Casimir bounds for Mn₄ as a cubane

Sites 1, 2 are Mn³⁺ (s = 2); sites 3, 4 are Mn⁴⁺ (s = 3/2). H = Σ J Sᵢ·Sⱼ over 6 bonds (model values, cm⁻¹):
J = 60 on 1–3, 1–4, 2–3, 2–4
J = −20 on 1–2, 3–4
Bound E₀, the lowest of its 400 energies, by splitting H into solvable pieces.

Bounds are rounded outwards (lower ones down, upper ones up). Gaps come from the printed bounds.

If H is a sum of pieces, E₀ is at least the sum of their lowest eigenvalues. S(A) sums the spins on the sites A, so S(A)² = Σ s(s+1) + 2Σ Sᵢ·Sⱼ. Two such spins of sizes a and b, coupled to c (written a ⊗ b → c), have S(A)·S(B) = [c(c+1) − a(a+1) − b(b+1)]/2. Images are under the 4 symmetries generated by (3 4) and (1 2).

Minimizing each bond, E₀ ≥ −20×2×2 − 4×60×(3/2)×(2 + 1) − 20×(3/2)×(3/2) = −1205. That would need S₃·S(1,2) = −2×4.5 = −9, below its minimum −7.5.

A star is a site with some of its neighbours. A linear program shares the couplings among stars:
  60 S₃·S(1,2) ≥ −60×(3/2)×(4 + 1) = −450; likewise S₄·S(1,2)
  −20 S₁·S₂ ≥ −20×2×2 = −80
  −20 S₃·S₄ ≥ −20×(3/2)×(3/2) = −45
So E₀ ≥ −2×450 − 80 − 45 = −1025.

Any state's mean energy bounds E₀ from above. A collinear state with 3, 4 down satisfies every bond and gives −4×180 − 80 − 45 = −845. In a coupled state Sᵢ acts as gᵢS(A) (projection theorem), with g = 1 at first. Joining A to B adds the energy K times the product S(A)·S(B), where K = Σ J gᵢgⱼ over the bonds between them:
  Align S(1,2) to 4: g = 1/2, inner bonds −20×4 = −80.
  Align S(3,4) to 3: g = 1/2, inner bonds −20×2.25 = −45.
  S(1,2) with S(3,4), 4 ⊗ 3 → 1: product (2 − 20 − 12)/2 = −15, K = 4×60×(1/2)×(1/2) = 60, energy −900.
So E₀ ≤ −80 − 45 − 900 = −1025, with S = 1.

method | certified E₀ | relative gap to −1025.0
6 bonds | ≥ −1205.0 | 18%
+ 16 stars | ≥ −1025.0 | 0
SDP, ⟨O†O⟩ ≥ 0 for O linear in the spins (3 moments, <0.1 s) | ≥ −1333.5 | 30%
SDP, O quadratic (12 moments, <0.1 s) | ≥ −1025.001 | <0.001%
collinear | ≤ −845.0 | 18%
coupled | ≤ −1025.0 | 0

The bounds meet: E₀ = −1025 cm⁻¹ exactly, and the coupled state minimizes every piece of the last split at once.